Weighted clusters for the spin-1/2 Heisenberg model on the checkerboard lattice, J = (0.2, 1)

Spins 1/2 sit on the infinite checkerboard lattice (a square lattice with both diagonals in every other square). Its 2D cell has two sites (A1, A2), and A2(1,0) is A2 shifted by (1,0) cells. Each cell's six bonds form two symmetry classes:
class 1, J₁ = 0.2: A1–A2, A1–A2(1,0), A1–A2(0,1), A1–A2(1,1) (making a connected net)
class 2, J₂ = 1: A1–A1(0,1), A2–A2(1,0) (making chains)
H = Σ J Sᵢ·Sⱼ counts each bond once, with ħ = 1. Bound the ground-state energy per site, e.

Bounds are rounded outwards (lower ones down, upper ones up), and a tiny safety margin can shift even round values. Unless stated otherwise, gaps and percentages come from the printed numbers.

Let c₁, c₂ be the means of ⟨S·S⟩ over each class. Then e = 0.4 c₁ + c₂. Adding angular momenta shows 2c₂ ≥ −1 on a two-arm star (A1, A1(0,1), A1(0,−1)) and 2c₁ + c₂ ≥ −3/4 on a triangle (A1, A2, A1(0,−1)). Multiplying by 0.4 and 0.2 and summing gives e ≥ −0.5500.

Any state bounds e from above. These repeat a unit along the given cell vectors, perhaps with commuting or disjoint gates on top, so that interval arithmetic can evaluate them on the infinite lattice.
optimized unit | repeated by | e ≤
four unentangled spins | (1,1) (1,−1) | −0.25 + 10⁻⁶
four spins with 12 commuting gates exp(−iθSᶻSᶻ), one a bond, in local axes | (1,1) (1,−1) | −0.4052
two 10-site clusters | (3,−1) (1,3) | −0.4258
one 16-site cluster joined by two 4-site gates | (2,−2) (1,3) | −0.4377

For Anderson's cluster bound, spread one cell's total couplings, 0.8 for c₁ and 2 for c₂, over the matching terms in a cluster, to make an operator W. Averaged over its symmetry copies, ⟨W⟩ = 2e in the ground state, so e ≥ λ/2 for its lowest eigenvalue λ. The weights can be tuned, and other terms added with weights that cancel over equivalent places, since neither changes that average. These are six of 50 clusters tried with tuned weights, each the best trade-off of bound and simplicity in its size range, except IV, picked as a weaker contrast:
I, a tetrahedron with one of its twelve neighbours: A1, A2, A1(0,−1), A2(1,0), A2(−1,0)
II, A1 with its six neighbours: A1, A1(0,1), A1(0,−1), A2, A2(1,0), A2(0,1), A2(1,1)
III, A1 with its six neighbours and four further sites: A1, A1(0,1), A1(0,−1), A1(0,2), A1(0,−2), A1(0,3), A1(0,−3), A2, A2(1,0), A2(0,1), A2(1,1)
IV, a class-1 square with its eight neighbours: A1, A2, A1(−1,0), A2(0,1), A1(0,1), A1(0,−1), A2(1,0), A2(−1,0), A1(−1,1), A1(−1,−1), A2(1,1), A2(−1,1)
V, A1 with its six neighbours and six further sites: A1, A1(0,1), A1(0,−1), A2, A2(1,0), A2(0,1), A2(1,1), A1(1,0), A1(−1,0), A1(0,2), A1(0,−2), A1(0,3), A1(0,−3)
VI, A1 with its six neighbours and eight further sites: A1, A1(0,1), A1(0,−1), A1(0,2), A1(0,−2), A1(0,3), A1(0,−3), A2, A2(1,0), A2(0,1), A2(1,1), A2(0,−1), A2(1,−1), A2(0,2), A2(1,2)

The table has certified lower bounds on e, with the number of free weights in brackets. The gap is from a row's best bound to the best trial state's energy, relative to that energy's magnitude, 0.4377.
cluster | sites | bonds by class | equal weights | tuned weights | added pair terms | added four-site terms | gap | seconds
I | 5 | 4+3 | −0.5834 | −0.5021 (3) | none free | none free | 15% | <0.1
II | 7 | 8+4 | −0.6251 | −0.5013 (2) | none free | none free | 15% | <0.1
III | 11 | 8+8 | −0.5421 | −0.4591 (4) | −0.4586 (10) | −0.4580 (70) | 4.6% | 6
IV | 12 | 16+8 | −0.5069 | −0.5010 (2) | −0.5010 (4) | −0.5009 (28) | 14% | 0.6
V | 13 | 12+8 | −0.5581 | −0.4591 (5) | −0.4585 (14) | not run | 4.8% | 0.9
VI | 15 | 16+10 | −0.5837 | −0.4579 (7) | −0.4579 (19) | not run | 4.6% | 20
On VI, tuned weights close 86% of the gap from −0.5837 and added pair terms none. The 11 sites of III beat the 12 of IV by 0.0429.

Number the sites of III from 1 to 11. Each row's terms share its weight evenly.
for | terms | equal weight | mean in a ground state of that W | tuned weight
c₁ | 1–8, 1–9, 1–10, 1–11 | 0.4 | 0.000 | 0.444
c₁ | 2–10, 2–11, 3–8, 3–9 | 0.4 | 0.000 | 0.356
c₂ | 1–2, 1–3 | 0.5 | −0.462 | 1.032
c₂ | 2–4, 3–5 | 0.5 | −0.347 | 0.683
c₂ | 4–6, 5–7 | 0.5 | −0.610 | 0.267
c₂ | 8–9, 10–11 | 0.5 | −0.750 | 0.018
Equal weights let c₂ be −0.750 on 8–9 but −0.347 on the equivalent 2–4. Tuning gives these two terms the weights 0.0090 and 0.34, and both means become −0.453 in a mixture of the tuned W's lowest states. For total Sᶻ = 1/2, 3/2, 5/2, 7/2, 9/2, W's lowest levels are −0.9182, −0.9180, −0.9180, −0.7568, −0.3253, and no other sector goes below the least of them. With these rounded weights, interval Cholesky factorization proves W ≥ −0.9183, so e ≥ −0.4592. The table's −0.4591 comes from a separate certificate, with the weights tuned to seven decimals.

That optimum still tells apart operators that the lattice makes equivalent. Added terms equalize the sets (a), (b) and (c) in turn, each the best of up to four tried, using four of the six further free weights.
set | added terms | mean just before its turn | weight
(a) | S·S on 1–6, 1–7 | −0.177 | 0.1533
(a) | S·S on 2–5, 3–4 | −0.190 | −0.1533
(b) | S·S on 2–8, 2–9, 3–10, 3–11 | −0.004 | −0.0785
(b) | S·S on 4–10, 4–11, 5–8, 5–9 | 0.007 | 0.0785
(c) | S·S on 1–4, 1–5 | 0.193 | 0.2213
(c) | S·S on 2–3 | 0.192 | −0.2608
(c) | S·S on 2–6, 3–7 | 0.195 | 0.0395
The six earlier weights are now 0.3667, 0.4333, 1.1438, 0.6652, 0.1765, 0.0145. With this rounding, W ≥ −0.9172, so e ≥ −0.4586, a gain of 0.0006. With unrounded weights, the three steps bring 59%, 20% and 21% of the gain.

The best lower bound is the table's entry for VI with tuned weights, whose certificate isn't printed. So −0.4579 ≤ e ≤ −0.4377, which is 0.1877 to 0.2079 below the unentangled state's −0.25. Diagonalizing 20 sites with periods (3,−1) (1,3) gives an uncertified −0.4526.
uncertified mean | optimum of cluster VI | best trial state | difference × coefficient in e
c₁ | −0.0078 | −0.0005 | 0.0029
c₂ | −0.4547 | −0.4375 | 0.0172
The last column adds up to 0.0201, which differs from cluster VI's gap of 0.0202 owing to rounding.

Retuning cluster III, without added terms, at other values of J₁ gives these bounds, beside its uncertified means:
J₁ | e ≥ | c₁ | c₂
−0.4 | −0.4646 | 0.02 | −0.45
−0.2 | −0.4588 | 0.01 | −0.45
0 | −0.4564 | 0.00 | −0.46
0.4 | −0.4692 | −0.04 | −0.44
0.6 | −0.4902 | −0.07 | −0.41
1 | −0.5626 | −0.20 | −0.16
Used as a trial state at another J₁, the original ground state has energy e + (2c₁)(J₁ − 0.2), which can't be below that row's bound. Since e ≤ −0.4377, J₁ = 0.6 gives c₁ ≥ (−0.4902 + 0.4377)/0.8 ≥ −0.066 and J₁ = −0.4 gives c₁ ≤ (−0.4646 + 0.4377)/(−1.2) ≤ 0.023.